Lower bounds from spin-reflection positivity for a 12-site piece of the triangular lattice in the attractive Hubbard model

The sites, with one orbital each, lie on a triangular grid:

   1   2   3
 4   5       6   7
       8   9  10  11
    12

The 17 nearest-neighbour bonds are 1–2–3, 4–5, 6–7, 8–9–10–11, 1–4, 1–5, 2–5, 3–6, 5–8, 6–9, 6–10, 7–10, 7–11 and 8–12. The Hamiltonian is H = −t Σ hᵢⱼ + U Σ nᵢ↑nᵢ↓, where hᵢⱼ = Σσ (c†ᵢσ cⱼσ + h.c.) hops along a bond. Here t = 1 and U = −2, so energies are in units of t.

E(N) is the lowest energy of this finite lattice model with N electrons. We certify E(10) and its even neighbours.

Bounds are rounded outwards (lower ones down, upper ones up), unless marked ≈. Differences and percentages come from the printed numbers.

Every multiplet of 10 electrons has a state with five of each spin. Its amplitudes form a 792×792 matrix W, indexed by the up and down occupations a and b. H acts as L(W) = TW + WT + D∘W, where T is the one-body operator for five spinless fermions, ∘ multiplies entries and D(a, b) = −2a·b. So D is minus a Gram matrix.

Replacing a Hermitian W by |W| can't raise that term and changes no other, so some lowest state has W₀ ⪰ 0 (Lieb). If W ≻ 0 and L(W) ⪰ eW, then E(10) tr(W₀W) = tr(W₀L(W)) ≥ e tr(W₀W). This matrix form of Barta's bound needs only 792×792 factorizations for 627,264 amplitudes. The one-electron levels are −3.130, −2.712, −1.407, −1.026, −0.344, 0.217, 0.661, 0.788, 1.298, 1.585, 1.794 and 2.276. W = 1 has L(W) = 2T − 10, so the lowest five give e ≈ 2×(−8.619) − 10 = −27.238. The best determinant found gives −21.65504 and a converged Lanczos vector −22.30884. Errors below are measured from the latter, as shares of the correlation energy between the two, 0.65380.

The matrix exp(−βT) is a number-projected BCS state, and multiplying its entries by exp(−gD), a Gutzwiller factor, keeps it positive. With tr W² = 1 and δ = 10⁻⁷ added to the diagonal, the largest e and the Rayleigh quotient bracket E(10) (a dash is below −100):

β | g = 0 | g = 0.05 | g = 0.1 | g = 0.2 | g = 0.3
0.3 | [−24.1, −18.2] | [−24.3, −17.7] | [−24.4, −17.2] | [−24.8, −16.2] | [−25.1, −15.3]
0.5 | [−23.14, −20.3] | [−23.30, −20.1] | [−23.5, −19.7] | [−23.9, −18.8] | [−24.3, −17.8]
0.7 | [−53, −21.2] | [−23.4, −21.1] | [−22.98, −20.9] | [−23.4, −20.3] | [−23.8, −19.4]
1.5 | [–, −21.72] | [−55, −21.97] | [−30.1, −22.10] | [−23.17, −22.01] | [−23.07, −21.50]
3 | [–, −21.61] | [−71, −21.93] | [−49, −22.13] | [−40, −22.19] | [−35, −21.82]
10 | [–, −21.52] | [–, −21.84] | [–, −22.05] | [–, −22.14] | [–, −21.80]

The best lower bound here, at β = 0.7 and g = 0.1, errs by 103%, and the best upper bound, at β = 3 and g = 0.2, by 18%. The latter state's own lower bound is worse than that of W = 1. Lanczos vectors grown from W = 1 needn't be positive, so δ is tuned for their lower bounds.

steps | least eigenvalue of W | δ | E(10) ≥ | error | E(10) ≤ | error
4 | −0.03 | 0.1 | −24.55 | 343% | −19.759 | 390%
8 | −0.01 | 0.1 | −23.03 | 110% | −21.963 | 53%
12 | −0.01 | 0.1 | −24.35 | 312% | −22.273 | 5.5%
16 | −8×10⁻⁴ | 0.01 | −23.91 | 245% | −22.3040 | 0.74%
24 | −2×10⁻⁴ | 0.001 | −22.85 | 83% | −22.30859 | 0.038%
32 | −3×10⁻⁵ | 3×10⁻⁴ | −22.42 | 17% | −22.30883 | 0.0015%

After 93 Lanczos steps, W's eigenvalues begin 0.907, 0.254, 0.167, 0.162 and 0.105, and two of the 792 are below 10⁻⁷. With δ = 10⁻⁹ it proves −22.30885 ≤ E(10) ≤ −22.30884, in 6.9 s. Other sectors go the same way.

N | size of W | free electrons | E(N) ≥ | E(N) ≤ | E(N) − E(N − 2)
4 | 66 | −11.684 | −12.7869 | −12.7868 | –
6 | 220 | −14.498 | −16.6561 | −16.6560 | [−3.8693, −3.8691]
8 | 495 | −16.550 | −19.9627 | −19.9625 | [−3.3067, −3.3064]
10 | 792 | −17.238 | −22.3089 | −22.3088 | [−2.3464, −2.3461]
12 | 924 | −16.804 | −23.9004 | −23.9003 | [−1.5916, −1.5914]
14 | 792 | −15.482 | −24.8552 | −24.8551 | [−0.9549, −0.9547]

So at N = 10 the next pair costs 0.7545 to 0.7550 more than the last, against 1.122 for free electrons.